Three different atoms in a one-dimensional trap

Atoms A, B and C of masses 3, 1 and 1 move on a continuous line, each in a harmonic trap with ħ = ω = 1. Pairs repel by gδ(x − x′), with g(AB) = 10, g(AC) = 5 and g(BC) = 0.5. E is the second level of even parity of the internal motion, without the centre of mass's ½.

Bounds are rounded outwards (lower ones down, upper ones up). Gaps come from the printed numbers.

In mass-scaled coordinates this is a plane oscillator, where a pair of reduced mass μ makes a δ line of strength γ = g√μ: 10√(3/4) = 8.6603 for AB, 5√(3/4) = 4.3301 for AC and 0.5√(1/2) = 0.35355 for BC. Each ordering fills a wedge of angle φ, with cos²φ = (3/4) × (3/4)/3² = 1/16 (75.52°) for BAC, cos²φ = (3/4) × (1/2)/1² = 3/8 (52.24°) for ABC and cos²φ = (3/4) × (1/2)/1² = 3/8 (52.24°) for ACB. Free levels are 1, 3, 3, 3, 5, 5, 5, 5, …, and hard cores on all three pairs give 1 + 180°/52.24° in ABC, so 3 ≤ E ≤ 4.446.

In the free states with (2, 0), (1, 1) and (0, 2) quanta along and across AB, √π V = 8.6603 × [[1, 0, 0], [0, 0, 0], [0, 0, 1/2]] + 4.3301 × [[0.4434, −0.1391, 0.0879], [−0.1391, 45/256, 0.3102], [0.0879, 0.3102, 0.8809]] + 0.35355 × [[43/128, −0.0428, 45/128], [−0.0428, 45/64, −0.2995], [45/128, −0.2995, 59/128]] ≈ [[10.699, −0.617, 0.505], [−0.617, 1.010, 1.237], [0.505, 1.237, 8.307]], with eigenvalues 0.758, 8.443 and 10.815, so first order estimates 3 + 0.758/√π = 3.428.

Weinstein weakens each line by letting it act on only n Hermite modes. With G their free resolvent, each negative eigenvalue of 1/γ + G(ε) is a level lifted above ε. Take ε = 3.06 and the mode exp(−x²/2), which leaves 2.56 for the motion across. On one line G = Γ(−1.03)/2Γ(−0.53) = −4.6342. Between lines √π G = Σⱼ C(2j, j) 4⁻ʲ cos²ʲφ/(2j + 1 − ε):
AB and AC: −1/2.06 − (1/32)/0.06 + (3/2048)/1.94 + 7.63×10⁻⁵/3.94 + 4.17×10⁻⁶/5.94 + …, so the whole series gives G = −0.5673
AB and BC: −1/2.06 − (3/16)/0.06 + (27/512)/1.94 + (135/8192)/3.94 + 0.00541/5.94 + …, so G = −2.0186
AC and BC: −1/2.06 − (3/16)/0.06 + (27/512)/1.94 + (135/8192)/3.94 + 0.00541/5.94 + …, so G = −2.0186.
On AB, AC and BC, 1/γ + G = [[0.1155 − 4.6342, −0.5673, −2.0186], [−0.5673, 0.2309 − 4.6342, −2.0186], [−2.0186, −2.0186, 2.8284 − 4.6342]], with eigenvalues −6.70, −3.89 and −0.139. Of four free levels under 3.06, one can stay, so E ≥ 3.06. At 3.11, [[−2.371, −0.427, −1.210], [−0.427, −2.256, −1.210], [−1.210, −1.210, 0.342]] lifts two of four, too few.

Rayleigh–Ritz with polynomials in each wedge's polar coordinates gives upper bounds. Gaps are relative to the shift from 3, about 0.237.
n | trial functions | lower | upper | gap | time
1 | 7 | 3.06 | 3.94 | 371% | 0.11 s
2 | 19 | 3.231 | 3.250 | 8.0% | 0.13 s
4 | 61 | 3.23661 | 3.23707 | 0.19% | 0.15 s
8 | 127 | 3.236978 | 3.237047 | 0.029% | 0.14 s
16 | 271 | 3.237031 | 3.237046 | 0.0063% | 0.27 s
32 | 433 | 3.2370419 | 3.2370456 | 0.0016% | 0.87 s
So 3.2370419 ≤ E ≤ 3.2370456. Eight modes give 3.133 without AB (whose trial ⟨V⟩ is 0.023), 3.133 without AC (whose trial ⟨V⟩ is 0.049) and 3.205 without BC (whose trial ⟨V⟩ is 0.039).

The same methods enclose the other low levels of this symmetry.
level | free | bounds (lower at n = 8) | all cores hard
lowest | 1 | [2.7403, 2.7418] | 1 + 180°/75.52° ≈ 3.383 in BAC
third | 3 | [4.238646, 4.238655] | 1 + 180°/52.24° ≈ 4.446 in ACB
fourth | 3 | [4.6503, 4.6549] | 3 + 180°/75.52° ≈ 5.383 in BAC
fifth | 5 | [5.21658, 5.21679] | 1 + 360°/75.52° ≈ 5.767 in BAC
sixth | 5 | [5.496655, 5.496660] | 3 + 180°/52.24° ≈ 6.446 in ABC

Scaling all couplings:
g(AB), g(AC), g(BC) | lower at n = 16 | upper
1, 0.5, 0.05 | 3.0404870 | 3.0404876
5, 2.5, 0.25 | 3.158583 | 3.158594
20, 10, 1 | 3.3086386 | 3.3086450
100, 50, 5 | 3.880128 | 3.880149